# Onsager's bound, improved by the squares of the random-phase approximation: 8 electrons in 6 orbitals of V(CN)(CO)₃ with its V–C2 bond stretched to 4.15 Å

V(CN)(CO)₃, tetrahedral at the metal, with its V–C2 bond stretched from 2.00 to 4.15 Å. Bond lengths in Å: C6–O7 1.15. We keep 8 electrons in 6 delocalized RHF/6-31G orbitals, named by their main parts, and freeze the other 70. Filled in the mean field: 1 = π(C6–O7), 2 = d(V) + d′(V), 3 = d(V) − d′(V), 4 = sp(C2). Empty: 5 = sd(V), 6 = π*(C6–O7). The exchange integrals (pq|pq) listed below are rounded up, to keep the repulsion positive.

H = Σ h_pq E_pq + ½ Σ (pq|rs) (E_pq E_rs − δ_qr E_ps), where E_pq = a†_p↑ a_q↑ + a†_p↓ a_q↓. It is defined by these rounded integrals, in units of 5 millihartree, with h_pq = h_qp and (pq|rs) = (qp|rs) = (rs|pq). Any others are zero.
h11 = −472, h22 = −527, h33 = −528, h44 = −342, h55 = −423, h66 = −413, h13 = 13, h16 = −6, h24 = −1, h25 = 1, h36 = −30, h45 = −4
(11|11) = 122, (11|22) = 39, (11|33) = 45, (11|44) = 20, (11|55) = 36, (11|66) = 101, (22|22) = 108, (22|33) = 99, (22|44) = 28, (22|55) = 76, (22|66) = 53, (33|33) = 106, (33|44) = 28, (33|55) = 75, (33|66) = 57, (44|44) = 114, (44|55) = 35, (44|66) = 23, (55|55) = 66, (55|66) = 46, (66|66) = 108
(13|13) = 6, (16|16) = 28, (23|23) = 5, (25|25) = 2, (26|26) = 1, (35|35) = 2, (36|36) = 10, (45|45) = 3, (56|56) = 1
(11|13) = 14, (11|16) = −19, (11|25) = −1, (11|36) = −17, (11|45) = 1, (22|13) = −9, (22|16) = 5, (22|25) = 1, (22|36) = 17, (22|45) = 4, (33|13) = −8, (33|16) = 3, (33|25) = −1, (33|36) = 18, (33|45) = 4, (44|13) = −1, (44|16) = 1, (44|36) = 2, (44|45) = −12, (55|13) = −6, (55|16) = 4, (55|36) = 11, (55|45) = 3, (66|13) = 4, (66|16) = 6, (66|25) = −1, (66|36) = −12, (66|45) = 2
(13|16) = −10, (13|36) = −5, (16|36) = 3, (23|26) = 1, (23|35) = −1, (35|56) = 1, (36|45) = 1

Proved bounds are rounded outwards, the gaps between them come from the printed numbers, and a number after “at most” is rounded up. Means, estimates and other approximate numbers below are rounded one at a time, so a list of them can miss its exact total in the last digit, and one that shows as zero may just be small. The bounds and gains that are used to compare choices come from unrounded coefficients, so a proof with rounded ones can differ from them. Choices that are combined are tuned again together, so their gains do not simply add.

The aim is to bound the lowest energy E of 8 electrons from below, by writing H as nonnegative operators plus a one-electron operator. Write E12 for E_pq with p = 1 and q = 2, n1 = E11, T12 = E12 + E21 and |A|² = A†A.

## The repulsion as a sum of squares

Measure the densities from their mean-field values: δn1 = n1 − 2, δn2 = n2 − 2, δn3 = n3 − 2, δn4 = n4 − 2, δn5 = n5 and δn6 = n6. Let X_pq be δn_p for p = q and T_pq for p < q, and W = ½ Σ (pq|rs) X_pq X_rs, summed over p ≤ q and r ≤ s. Then H − W = Σ h_pq E_pq + J − S. Here J is the mean field's Hartree potential less its Hartree energy, and S = ½ Σ (pr|rq) E_pq is the self-interaction:
J = −1936 + 452 n1 + 548 n2 + 556 n3 + 380 n4 + 444 n5 + 468 n6 − 8 T13 − 20 T16 − 2 T25 + 40 T36 − 6 T45
S = 78 n1 + 58 n2 + 64.5 n3 + 58.5 n4 + 37 n5 + 74 n6 + 4.5 T13 − 9 T16 − T36 − 4.5 T45

Completing the square in each X in turn (a Cholesky factorization) writes W as a sum of squares of Hermitian operators, whose weights are all positive: δn1 61, δn2 48, δn3 7.2, δn4 53, δn5 4.3, δn6 9.7, T13 0.67, T16 1.2, T23 2.5, T25 0.87, T26 0.40, T35 0.88, T36 0.17, T45 0.16, T56 0.21. Dropping W, as Onsager did, leaves
H ≥ −1936 − 98 n1 − 37 n2 − 36.5 n3 − 20.5 n4 − 16 n5 − 19 n6 + 0.5 T13 − 17 T16 − T24 − T25 + 11 T36 − 5.5 T45
A one-electron operator is least when the lowest eigenvectors of its matrix are filled with two electrons each. Its eigenvalues, rounded down, are −101.62, −40.87, −37.16, −24.05, −12.31 and −11.02, so E ≥ −1936 − 2·101.62 − 2·40.87 − 2·37.16 − 2·24.05 = −2343.4. Here and below, weights and slacks are shown rounded, but the weights' signs and the bounds on the eigenvalues were checked in exact arithmetic.

## A trial state

H is small enough to diagonalize numerically, so we use the ground state and its energy to choose a short trial state, allowing up to seven configurations and 26 determinants in all. For an upper bound, mix these configurations, where |↑2220↓⟩ means a†_1↑ a†_2↑ a†_2↓ a†_3↑ a†_3↓ a†_4↑ a†_4↓ a†_6↓ acting on the vacuum, and so on:
φ1 = |222200⟩
φ2 = |022202⟩
φ3 = |↑2220↓⟩ − |↓2220↑⟩
φ4 = |220202⟩
φ5 = |222↑↓0⟩ − |222↓↑0⟩
φ6 = |↑2↓202⟩ − |↓2↑202⟩
φ7 = |2↑22↓0⟩ − |2↓22↑0⟩
The determinant |222200⟩ has the energy −2·472 − 2·527 − 2·528 − 2·342 + 122 + 108 + 106 + 114 + 4·39 + 4·45 + 4·20 + 4·99 + 4·28 + 4·28 − 2·6 − 2·5 = −2274. By the Slater–Condon rules, the lower triangle of ⟨φi|H + 2274|φj⟩ is
φ1: 0
φ2: 28, 210
φ3: −4, 46, 238
φ4: 10, 6, 10, 216
φ5: 4, 0, 0, 0, 122
φ6: −6, −20, −32, 24, 0, 300
φ7: −2, 0, 0, 0, 2, 0, 68
Take ψ = 50 φ1 − 7 φ2 + 2 φ3 − 2 φ4 − 2 φ5 + φ6 + φ7. Then ⟨ψ|H + 2274|ψ⟩ = −12190 and ⟨ψ|ψ⟩ = 2573, so E ≤ −2274 − 12190/2573 ≤ −2278.73.

## Where the slack is

Dropping W treats every X as if it could stay at zero. But in |222200⟩ a transition density T_ia, from an orbital i to an emptier orbital a, has ⟨T_ia²⟩ = n_i − n_a, so the loss should be near ½ Σ (n_i − n_a)(ia|ia) = 28 + 2 + 1 + 2 + 10 + 3 = 46. The bounds are in fact about 64.67 apart, of which ⟨W⟩ in ψ is 39.39, and 25.27 is the one-electron operator's mean in ψ above its minimum. Rounding accounts for the remaining 0.01.

## Squares that nearly vanish on the ground state

The de-excitation E_ia gives zero on the mean-field state, so a square built around it wastes little. With a little T_ia added, w E_ia + c T_ia = (w + c) E_ia + c E_ai has the form of an annihilation operator of the random-phase approximation. For any C = Σ c_pq X_pq and w > 0,
|w E_ia + C|²/w = w E_ai E_ia + ½ (T_ia C + C T_ia) + C²/w + ½ [E_ai − E_ia, C].
The two middle terms come out of W. The commutator is a one-electron operator, by [E_pq, E_rs] = δ_qr E_ps − δ_ps E_rq. The first term has to be paid for by the gap between the two orbitals' levels, which are the coefficients of n_i and n_a in the bound on H above. The operator E_ai E_ia is at most 2, and vanishes if a is empty or i is full, so for any split w = u + v with u, v ≥ 0,
2u (2 − n_i) + 2v n_a − w E_ai E_ia ≥ 0.
Subtracting this from H raises level i by 2u and lowers level a by 2v. For an estimate take C = c T_ia alone. It uses up the term ½ K T_ia² of W, where K = (ia|ia), when c + c²/w = K/2, and its commutator c (n_a − n_i) then gains c for each electron that i has more than a. The levels meet when 2w + 2c reaches their gap Δ, which gives c = KΔ/(2K + 2Δ).

| excitation i → a | K | Δ | c | w | estimated gain |
| --- | --- | --- | --- | --- | --- |
| 1 → 6 | 28 | 79 | 10.34 | 29.2 | 20.7 |
| 2 → 5 | 2 | 21 | 0.9 | 9.6 | 1.8 |
| 2 → 6 | 1 | 18 | 0.47 | 8.5 | 0.9 |
| 3 → 5 | 2 | 20.5 | 0.91 | 9.3 | 1.8 |
| 3 → 6 | 10 | 17.5 | 3.2 | 5.6 | 6.4 |
| 4 → 5 | 3 | 4.5 | 0.9 | 1.4 | 1.8 |

Excitations that share an orbital have to share its distance from the Fermi level, so begin with the best set that share none, leaving out any that gains under a tenth as much as the largest. That is 1 → 6 alone, for an estimated gain of 20.7. Once T_ia² is used up, W can stay positive only if its other terms with T_ia go too. So each further X_pq enters C with about (ia|pq)/(1 + 2c/w), less whatever any other squares already take of that coupling. Since all the levels have to fit around one Fermi level, we take w and its split into u and v from a numerical optimization of every coefficient, and then tune them to suit this rule for C.

For 1 → 6 take u = 17 and v = 0:
68 − 34 n1 − 17 E61E16 ≥ 0
|17 E16 + C16|²/17 ≥ 0, with C16 = 9.11 T16 − 9.2 δn1 + 2.4 δn2 + 1.4 δn3 + 0.5 δn4 + 1.9 δn5 + 2.9 δn6 − 4.8 T13 + 1.4 T36
½ [E61 − E16, C16] = −9.11 n1 + 9.11 n6 − 0.7 T13 − 6.05 T16 − 2.4 T36

Subtract all these nonnegative operators from H. An exact Cholesky factorization confirms that what remains of W is still a sum of squares. Its terms in the T_ia² are roughly
0.0081 T16² + 1.0 T25² + 0.50 T26² + 1.0 T35² + 4.9 T36² + 1.5 T45²
Dropping it leaves
H ≥ −2004 − 54.89 n1 − 37 n2 − 36.5 n3 − 20.5 n4 − 16 n5 − 28.11 n6 + 1.2 T13 − 10.95 T16 − T24 − T25 + 13.4 T36 − 5.5 T45
Its eigenvalues, rounded down, are −60.41, −42.64, −37.16, −24.05, −16.47 and −12.31, so E ≥ −2004 − 2·60.41 − 2·42.64 − 2·37.16 − 2·24.05 = −2332.52.

The lower bound is at most 53.79 below the upper bound. Evaluating each nonnegative part in ψ shows where that slack lies.

| part | slack |
| --- | --- |
| the bound on E61E16 | 0.66 |
| the square for 1 → 6 | 5.00 |
| what remains of W | 16.94 |
| the one-electron part | 31.18 |
| rounding of the total and of the rows above | 0.01 |

## What to add next

- A square for another excitation takes its exchange integral out of W, but competes for the same gaps.
- The bound on E_ai E_ia is loose when both electrons have moved from i to a. Squares of pair operators can put that slack to use. A plain square leaves a loss of K − 2c = K²/(K + Δ), which is roughly twice the pair's true correlation energy, so they should win back about half of that.
- Any sum q of the δn is an integer, so q(q + 1) ≥ 0 and q(q − 1) ≥ 0. Subtracting a multiple of the first spends some of W to lower those orbitals' levels, and of the second to raise them, which can leave more room for u and v.
- A leftover term in T_ia lets the one-electron part mix i and a without paying any repulsion. Centring the squares on another density adds that density's potential, which can cancel the term.

With every coefficient optimized numerically, the inequalities used so far would give about −2332.25. The table has a selection of candidates. The last column is how much each candidate would add to that, optimized in the same way (computed, not proved).

| candidate | evidence | gain |
| --- | --- | --- |
| a square for 2 → 5 | what remains of W's T25² term is 2.0 in ψ, and level 5 is now 21.0 above level 2 | 1.19 |
| a square for 2 → 6 | what remains of W's T26² term is 1.0 in ψ, and level 6 is now 8.9 above level 2 | 2.42 |
| a square for 3 → 5 | what remains of W's T35² term is 2.0 in ψ, and level 5 is now 20.5 above level 3 | 0.05 |
| a square for 3 → 6 | what remains of W's T36² term is 8.8 in ψ, and level 6 is now 8.4 above level 3 | 9.04 |
| a square for 4 → 5 | what remains of W's T45² term is 3.0 in ψ, and level 5 is now 4.5 above level 4 | 7.32 |
| pair squares for 1 → 6 | ½ K²/(K + Δ) ≈ 3.66 | 1.94 |
| a downward shift of level 4 | now at −20.5 | 2.68 |
| an upward shift of level 6 | now at −28.1 | 0.61 |
| new centres | T36 has the coefficient 13.4, and level 6 is now 8.4 above level 3 | 23.06 |

Go through the best candidates in order of gain, keeping each that still adds enough to those already kept, up to three now and two more in a second and last round. What counts as enough is set afresh in each round, from its best gain and the distance to the upper bound. Take new centres, a square for 3 → 6 and a square for 4 → 5, for a bound of about −2292.91.

After that the others would add: a square for 2 → 5, 1.67; a square for 2 → 6, 0.88; a square for 3 → 5, 0.90; pair squares for 1 → 6, 2.30; a downward shift of level 4, 0.81; an upward shift of level 6, 0.58.

Take pair squares for 1 → 6 and a square for 2 → 5 as well, for a bound of about −2288.94.

## The improved proof

Start again from Onsager's form of H, with new weights and with operators D in place of the C. The weights are found as before, and the D follow the same rule as the C. With that rule and the rounding, the proof can fall short of the optimized bound.

With the pair operator P_p = a_p↓ a_p↑, the bound on E_ai E_ia still holds after subtracting 2u |P_i†|² + 2v |P_a|². Put in their place 2u |P_i† + t P_a†|² + 2v |P_a + t P_i|², which nearly vanish if −t is near the amplitude for moving the pair from i to a. Since 2 (P_a†P_i + P_i†P_a) = T_ia² − 2 E_ai E_ia + n_a − n_i, 2|P_i|² ≤ n_i and 2|P_a†|² ≤ 2 − n_a, that gives
2u (2 − n_i) + 2v n_a + ½ s (T_ia² + n_a − n_i) + u t² (2 − n_a) + v t² n_i − w E_ai E_ia ≥ 0,
where s = 2 (u + v) t and w = u + v + s. We round u t² and v t² up.

For 1 → 6 take u = 26.9, v = 0 and s = 9, so that t ≈ 0.17:
109.12 − 58.3 n1 + 3.74 n6 + 4.5 T16² − 35.9 E61E16 ≥ 0
|35.9 E16 + D16|²/35.9 ≥ 0, with D16 = 7.78 T16 − 12.7 δn1 + 2.9 δn2 + 1.5 δn3 + 0.6 δn4 + 2.4 δn5 + 4.6 δn6 − 6.8 T13 + 1.62 T36 − 0.02 T45
½ [E61 − E16, D16] = −7.78 n1 + 7.78 n6 − 0.81 T13 − 8.65 T16 − 3.4 T36

For 3 → 6 take u = 8.1 and v = 0:
32.4 − 16.2 n3 − 8.1 E63E36 ≥ 0
|8.1 E36 + D36|²/8.1 ≥ 0, with D36 = 3.44 T36 − 8.6 δn1 + 8.9 δn2 + 9.6 δn3 + 1.4 δn4 + 5.7 δn5 − 6.8 δn6 − 2.4 T13 + 0.37 T16 + 0.4 T45
½ [E63 − E36, D36] = −3.44 n3 + 3.44 n6 − 0.185 T13 − 1.2 T16 + 8.2 T36

For 4 → 5 take u = 2.7 and v = 0.5:
10.8 − 5.4 n4 + n5 − 3.2 E54E45 ≥ 0
|3.2 E45 + D45|²/3.2 ≥ 0, with D45 = 1.09 T45 + 1.1 δn1 + 1.9 δn2 + 1.8 δn3 − 7.2 δn4 + 1.4 δn5 + 1.6 δn6 + 0.1 T13 + 0.16 T36
½ [E54 − E45, D45] = −1.09 n4 + 1.09 n5 − 4.3 T45

For 2 → 5 take u = 8 and v = 0:
32 − 16 n2 − 8 E52E25 ≥ 0
|8 E25 + D25|²/8 ≥ 0, with D25 = 0.89 T25 − 0.8 δn1 + 0.8 δn2 − 0.8 δn3 − 0.8 δn6
½ [E52 − E25, D25] = −0.89 n2 + 0.89 n5 + 0.4 T25

To recentre, replace each X by X − x in the D and in what remains of W, and each E_ia in its square by E_ia − x_ia/2. These squares stay nonnegative, and the commutators don't change. The x are tuned numerically along with the weights, and x_ia tends to have the opposite sign to the leftover coefficient of T_ia:
−0.06 for δn1, −0.02 for δn2, −0.14 for δn3, −0.1 for δn4, 0.08 for δn5, 0.2 for δn6, −0.16 for T13, 0.1 for T16, 0.18 for T25, −0.24 for T36, 0.02 for T45
The old squares minus the new ones is linear in the X, and joins the one-electron part. It is Σ (pq|rs) x_pq (X_rs − ½ x_rs) + ½ Σ (w − 2s) x_ia (T_ia − ½ x_ia). That comes to
32.67489 + 6.46 n1 − 6.36 n2 − 7.76 n3 − 10.14 n4 − 4.42 n5 + 10.58 n6 + 0.12 T13 + 6.615 T16 + 1.06 T25 − 5.812 T36 + 0.992 T45

Subtract all these nonnegative operators from H. An exact Cholesky factorization confirms that what remains of W is still a sum of squares. Its terms in the T_ia² are roughly
0.017 T16² + 0.011 T25² + 0.50 T26² + 1.0 T35² + 0.018 T36² + 0.019 T45²
Dropping it leaves
H ≥ −2087.64511 − 25.46 n1 − 26.47 n2 − 24.62 n3 − 24.15 n4 − 23.4 n5 − 23.38 n6 + 1.615 T13 − 0.535 T16 − T24 − 0.34 T25 + 0.388 T36 − 0.208 T45
Its eigenvalues, rounded down, are −26.89, −26.84, −23.8, −23.38, −23.35 and −23.26, so E ≥ −2087.64511 − 2·26.89 − 2·26.84 − 2·23.8 − 2·23.38 = −2289.46511.

The lower bound is at most 10.74 below the upper bound. Evaluating each nonnegative part in ψ shows where that slack lies.

| part | slack |
| --- | --- |
| the bound on E61E16 | 0.08 |
| the square for 1 → 6 | 0.87 |
| the bound on E63E36 | 0.03 |
| the square for 3 → 6 | 3.96 |
| the bound on E54E45 | 0.00 |
| the square for 4 → 5 | 0.80 |
| the bound on E52E25 | 0.00 |
| the square for 2 → 5 | 0.22 |
| what remains of W | 4.34 |
| the one-electron part | 0.42 |
| rounding of the total and of the rows above | 0.02 |

## Result

So, rounding outwards, −2289.47 ≤ E ≤ −2278.73 is proved for this Hamiltonian. The window is 10.74 wide (about 54 millihartree), against the 4.73 by which the upper bound lies below the mean-field determinant. Diagonalizing in floating point gives E ≈ −2278.95, which isn't part of the proof.

# The same method for 8 electrons in 6 orbitals of V(CN)(CO)₃ with its V–C2 bond stretched to 3.00 Å

V(CN)(CO)₃, tetrahedral at the metal, with its V–C2 bond stretched from 2.00 to 3.00 Å. Bond lengths in Å: C6–O7 1.15. We keep 8 electrons in 6 delocalized RHF/6-31G orbitals, named by their main parts, and freeze the other 70. Filled in the mean field: 1 = π(C6–O7), 2 = sp(C2), 3 = d(V) + d′(V), 4 = d(V) − d′(V). Empty: 5 = π*(C6–O7), 6 = sd(V). The exchange integrals (pq|pq) listed below are rounded up, to keep the repulsion positive.

H = Σ h_pq E_pq + ½ Σ (pq|rs) (E_pq E_rs − δ_qr E_ps), where E_pq = a†_p↑ a_q↑ + a†_p↓ a_q↓. It is defined by these rounded integrals, in units of 5 millihartree, with h_pq = h_qp and (pq|rs) = (qp|rs) = (rs|pq). Any others are zero.
h11 = −477, h22 = −414, h33 = −537, h44 = −539, h55 = −422, h66 = −469, h14 = 15, h15 = −7, h23 = −1, h26 = −14, h36 = 2, h45 = −35
(11|11) = 122, (11|22) = 25, (11|33) = 39, (11|44) = 45, (11|55) = 99, (11|66) = 36, (22|22) = 113, (22|33) = 40, (22|44) = 40, (22|55) = 30, (22|66) = 51, (33|33) = 105, (33|44) = 96, (33|55) = 54, (33|66) = 84, (44|44) = 103, (44|55) = 59, (44|66) = 83, (55|55) = 106, (55|66) = 48, (66|66) = 79
(14|14) = 6, (15|15) = 27, (26|26) = 7, (34|34) = 4, (35|35) = 1, (36|36) = 3, (45|45) = 12, (46|46) = 3, (56|56) = 1
(11|14) = 15, (11|15) = −19, (11|26) = 2, (11|36) = −1, (11|45) = −18, (22|14) = −2, (22|15) = 2, (22|26) = −16, (22|45) = 4, (33|14) = −9, (33|15) = 5, (33|26) = 7, (33|36) = 1, (33|45) = 18, (44|14) = −8, (44|15) = 3, (44|26) = 7, (44|45) = 18, (55|14) = 3, (55|15) = 7, (55|26) = 3, (55|36) = −1, (55|45) = −12, (66|14) = −7, (66|15) = 4, (66|26) = 4, (66|45) = 14
(14|15) = −10, (14|26) = −1, (14|45) = −5, (15|45) = 2, (26|45) = 2, (34|35) = 1, (46|56) = 1

The aim is to bound the lowest energy E of 8 electrons from below, by writing H as nonnegative operators plus a one-electron operator.

## The repulsion as a sum of squares

Measure the densities from their mean-field values: δn1 = n1 − 2, δn2 = n2 − 2, δn3 = n3 − 2, δn4 = n4 − 2, δn5 = n5 and δn6 = n6. Then H − W = Σ h_pq E_pq + J − S.
J = −2026 + 462 n1 + 436 n2 + 560 n3 + 568 n4 + 484 n5 + 508 n6 − 8 T14 − 18 T15 + 44 T45
S = 77.5 n1 + 60 n2 + 56.5 n3 + 64 n4 + 73.5 n5 + 46.5 n6 + 4.5 T14 − 8.5 T15 − 6 T26 + 0.5 T36 − T45

Completing the square in each X in turn (a Cholesky factorization) writes W as a sum of squares of Hermitian operators, whose weights are all positive: δn1 61, δn2 54, δn3 42, δn4 7.2, δn5 9.9, δn6 3.0, T14 0.20, T15 1.3, T26 1.1, T34 2.0, T35 0.38, T36 1.4, T45 0.65, T46 1.5, T56 0.33. Dropping W, as Onsager did, leaves
H ≥ −2026 − 92.5 n1 − 38 n2 − 33.5 n3 − 35 n4 − 11.5 n5 − 7.5 n6 + 2.5 T14 − 16.5 T15 − T23 − 8 T26 + 1.5 T36 + 10 T45
Its eigenvalues, rounded down, are −96.06, −40.03, −37.64, −33.55, −5.43 and −5.32, so E ≥ −2026 − 2·96.06 − 2·40.03 − 2·37.64 − 2·33.55 = −2440.56.

## A trial state

H is small enough to diagonalize numerically, so we use the ground state and its energy to choose a short trial state, allowing up to seven configurations and 26 determinants in all. For an upper bound, mix these configurations, where |↑222↓0⟩ means a†_1↑ a†_2↑ a†_2↓ a†_3↑ a†_3↓ a†_4↑ a†_4↓ a†_5↓ acting on the vacuum, and so on:
φ1 = |222200⟩
φ2 = |022220⟩
φ3 = |222020⟩
φ4 = |↑222↓0⟩ − |↓222↑0⟩
φ5 = |202202⟩
φ6 = |220202⟩
φ7 = |2↑2↑↓↓⟩ − |2↑2↓↑↓⟩ − |2↓2↑↓↑⟩ + |2↓2↓↑↑⟩
The determinant |222200⟩ has the energy −2·477 − 2·414 − 2·537 − 2·539 + 122 + 113 + 105 + 103 + 4·25 + 4·39 + 4·45 + 4·40 + 4·40 + 4·96 − 2·6 − 2·4 = −2371. By the Slater–Condon rules, the lower triangle of ⟨φi|H + 2371|φj⟩ is
φ1: 0
φ2: 27, 216
φ3: 12, 6, 209
φ4: −2, 50, 10, 240
φ5: 7, 0, 0, 0, 236
φ6: 3, 0, 0, 0, 0, 78
φ7: 8, 0, 8, 4, 8, 0, 508
Take ψ = 100 φ1 − 13 φ2 − 5 φ3 + 4 φ4 − 3 φ5 − 4 φ6 − φ7. Then ⟨ψ|H + 2371|ψ⟩ = −47275 and ⟨ψ|ψ⟩ = 10255, so E ≤ −2371 − 47275/10255 ≤ −2375.60.

## Where the slack is

Dropping W treats every X as if it could stay at zero. But in |222200⟩ a transition density T_ia, from an orbital i to an emptier orbital a, has ⟨T_ia²⟩ = n_i − n_a, so the loss should be near ½ Σ (n_i − n_a)(ia|ia) = 27 + 7 + 1 + 3 + 12 + 3 = 53. The bounds are in fact about 64.96 apart, of which ⟨W⟩ in ψ is 47.44, and 17.51 is the one-electron operator's mean in ψ above its minimum. Rounding accounts for the remaining 0.01.

## Squares that nearly vanish on the ground state

| excitation i → a | K | Δ | c | w | estimated gain |
| --- | --- | --- | --- | --- | --- |
| 1 → 5 | 27 | 81 | 10.13 | 30.4 | 20.3 |
| 2 → 6 | 7 | 30.5 | 2.85 | 12.4 | 5.7 |
| 3 → 5 | 1 | 22 | 0.5 | 10.5 | 1.0 |
| 3 → 6 | 3 | 26 | 1.34 | 11.7 | 2.7 |
| 4 → 5 | 12 | 23.5 | 3.97 | 7.8 | 7.9 |
| 4 → 6 | 3 | 27.5 | 1.35 | 12.4 | 2.7 |

Excitations that share an orbital have to share its distance from the Fermi level, so begin with the best set that share none, leaving out any that gains under a tenth as much as the largest. That is 1 → 5 and 2 → 6, for an estimated gain of 26.0. Once T_ia² is used up, W can stay positive only if its other terms with T_ia go too. So each further X_pq enters C with about (ia|pq)/(1 + 2c/w), less whatever any other squares already take of that coupling.

For 1 → 5 take u = 19 and v = 0:
76 − 38 n1 − 19 E51E15 ≥ 0
|19 E15 + C15|²/19 ≥ 0, with C15 = 9.11 T15 − 9.7 δn1 + δn2 + 2.6 δn3 + 1.5 δn4 + 3.6 δn5 + 2 δn6 − 5.1 T14 + T45
½ [E51 − E15, C15] = −9.11 n1 + 9.11 n5 − 0.5 T14 − 6.65 T15 − 2.55 T45

For 2 → 6 take u = 9 and v = 0.8:
36 − 18 n2 + 1.6 n6 − 9.8 E62E26 ≥ 0
|9.8 E26 + C26|²/9.8 ≥ 0, with C26 = 2.73 T26 + 1.3 δn1 − 10.3 δn2 + 4.5 δn3 + 4.5 δn4 + 1.9 δn5 + 2.6 δn6 − 0.6 T14 + 1.3 T45
½ [E62 − E26, C26] = −2.73 n2 + 2.73 n6 − 6.45 T26

Subtract all these nonnegative operators from H. An exact Cholesky factorization confirms that what remains of W is still a sum of squares. Its terms in the T_ia² are roughly
0.022 T15² + 0.0095 T26² + 0.50 T35² + 1.5 T36² + 5.8 T45² + 1.5 T46²
Dropping it leaves
H ≥ −2138 − 45.39 n1 − 17.27 n2 − 33.5 n3 − 35 n4 − 20.61 n5 − 11.83 n6 + 3 T14 − 9.85 T15 − T23 − 1.55 T26 + 1.5 T36 + 12.55 T45
Its eigenvalues, rounded down, are −52.31, −36.91, −33.66, −17.66, −11.79 and −11.29, so E ≥ −2138 − 2·52.31 − 2·36.91 − 2·33.66 − 2·17.66 = −2419.08.

The lower bound is at most 43.48 below the upper bound.

| part | slack |
| --- | --- |
| the bound on E51E15 | 0.63 |
| the square for 1 → 5 | 4.56 |
| the bound on E62E26 | 0.02 |
| the square for 2 → 6 | 1.39 |
| what remains of W | 18.39 |
| the one-electron part | 18.47 |
| rounding of the total and of the rows above | 0.02 |

## What to add next

With every coefficient optimized numerically, the inequalities used so far would give about −2417.99. The table has a selection of candidates. The last column is how much each candidate would add to that, optimized in the same way (computed, not proved).

| candidate | evidence | gain |
| --- | --- | --- |
| a square for 3 → 5 | what remains of W's T35² term is 1.0 in ψ, and level 5 is now 12.9 above level 3 | 1.62 |
| a square for 3 → 6 | what remains of W's T36² term is 2.8 in ψ, and level 6 is now 21.7 above level 3 | 2.44 |
| a square for 4 → 5 | what remains of W's T45² term is 10.2 in ψ, and level 5 is now 14.4 above level 4 | 10.61 |
| a square for 4 → 6 | what remains of W's T46² term is 3.0 in ψ, and level 6 is now 23.2 above level 4 | 0.93 |
| pair squares for 1 → 5 | ½ K²/(K + Δ) ≈ 3.38 | 2.19 |
| pair squares for 2 → 6 | ½ K²/(K + Δ) ≈ 0.65 | 0.66 |
| a downward shift of level 2 | now at −17.3 | 0.66 |
| an upward shift of level 5 | now at −20.6 | 0.67 |
| new centres | T45 has the coefficient 12.6, and level 5 is now 14.4 above level 4 | 14.20 |

Take new centres and a square for 4 → 5, for a bound of about −2392.18.

After that the others would add: a square for 3 → 5, 0.84; a square for 3 → 6, 2.61; a square for 4 → 6, 1.47; pair squares for 1 → 5, 2.24; pair squares for 2 → 6, 0.54; a downward shift of level 2, 0.58; an upward shift of level 5, 0.26.

Take a square for 3 → 6 and pair squares for 1 → 5 as well, for a bound of about −2387.33.

## The improved proof

Start again from Onsager's form of H, with new weights and with operators D in place of the C.

For 1 → 5 take u = 26.6, v = 0 and s = 9.1, so that t ≈ 0.17:
107.96 − 57.75 n1 + 3.77 n5 + 4.55 T15² − 35.7 E51E15 ≥ 0
|35.7 E15 + D15|²/35.7 ≥ 0, with D15 = 7.39 T15 − 13 δn1 + 1.3 δn2 + 3.2 δn3 + 1.7 δn4 + 5.2 δn5 + 2.5 δn6 − 7 T14 − 0.02 T26 + 1.06 T45
½ [E51 − E15, D15] = −7.39 n1 + 7.39 n5 − 0.53 T14 − 9.1 T15 − 3.5 T45

For 2 → 6 take u = 11.9 and v = 0:
47.6 − 23.8 n2 − 11.9 E62E26 ≥ 0
|11.9 E26 + D26|²/11.9 ≥ 0, with D26 = 2.8 T26 + 2.1 δn1 − 11.1 δn2 + 4 δn3 + 4 δn4 + 2.6 δn5 + 2.2 δn6 − 0.5 T14 − 0.01 T15 + 0.69 T45
½ [E62 − E26, D26] = −2.8 n2 + 2.8 n6 − 6.65 T26

For 4 → 5 take u = 8.7 and v = 0:
34.8 − 17.4 n4 − 8.7 E54E45 ≥ 0
|8.7 E45 + D45|²/8.7 ≥ 0, with D45 = 4.04 T45 − 9 δn1 + 2.7 δn2 + 9 δn3 + 9 δn4 − 6.5 δn5 + 7 δn6 − 2.3 T14 + 0.26 T15 + 0.51 T26
½ [E54 − E45, D45] = −4.04 n4 + 4.04 n5 − 0.13 T14 − 1.15 T15 + 7.75 T45

For 3 → 6 take u = 9.2 and v = 0:
36.8 − 18.4 n3 − 9.2 E63E36 ≥ 0
|9.2 E36 + D36|²/9.2 ≥ 0, with D36 = 1.31 T36 − 0.8 δn1 + 0.8 δn3 − 0.8 δn5
½ [E63 − E36, D36] = −1.31 n3 + 1.31 n6 + 0.4 T36

To recentre, replace each X by X − x in the D and in what remains of W, and each E_ia in its square by E_ia − x_ia/2. The x are tuned numerically along with the weights, and x_ia tends to have the opposite sign to the leftover coefficient of T_ia:
−0.04 for δn1, −0.04 for δn2, −0.02 for δn3, −0.12 for δn4, 0.2 for δn5, 0.04 for δn6, −0.14 for T14, 0.08 for T15, 0.1 for T26, −0.1 for T36, −0.16 for T45
The old squares minus the new ones is linear in the X, and joins the one-electron part. It is Σ (pq|rs) x_pq (X_rs − ½ x_rs) + ½ Σ (w − 2s) x_ia (T_ia − ½ x_ia). That comes to
3.41697 + 8.74 n1 − 4.88 n2 − 3.24 n3 − 3.38 n4 + 12.26 n5 − 2.9 n6 + 5.72 T15 + 1.455 T26 − 0.94 T36 − 5.356 T45

Subtract all these nonnegative operators from H. An exact Cholesky factorization confirms that what remains of W is still a sum of squares. Its terms in the T_ia² are roughly
0.022 T15² + 0.011 T26² + 0.50 T35² + 0.0035 T36² + 0.012 T45² + 1.5 T46²
Dropping it leaves
H ≥ −2249.74303 − 18.62 n1 − 16.28 n2 − 17.03 n3 − 16.94 n4 − 14.44 n5 − 14.51 n6 + 3.16 T14 − 0.53 T15 − T23 + 0.105 T26 + 0.16 T36 + 0.394 T45
Its eigenvalues, rounded down, are −21.12, −17.74, −15.59, −14.52, −14.5 and −14.38, so E ≥ −2249.74303 − 2·21.12 − 2·17.74 − 2·15.59 − 2·14.52 = −2387.68303.

The lower bound is at most 12.09 below the upper bound.

| part | slack |
| --- | --- |
| the bound on E51E15 | 0.10 |
| the square for 1 → 5 | 0.85 |
| the bound on E62E26 | 0.02 |
| the square for 2 → 6 | 1.14 |
| the bound on E54E45 | 0.04 |
| the square for 4 → 5 | 4.17 |
| the bound on E63E36 | 0.03 |
| the square for 3 → 6 | 0.23 |
| what remains of W | 5.19 |
| the one-electron part | 0.30 |
| rounding of the total and of the rows above | 0.02 |

## Result

So, rounding outwards, −2387.69 ≤ E ≤ −2375.60 is proved for this Hamiltonian. The window is 12.09 wide (about 60 millihartree), against the 4.6 by which the upper bound lies below the mean-field determinant. Diagonalizing in floating point gives E ≈ −2375.90, which isn't part of the proof.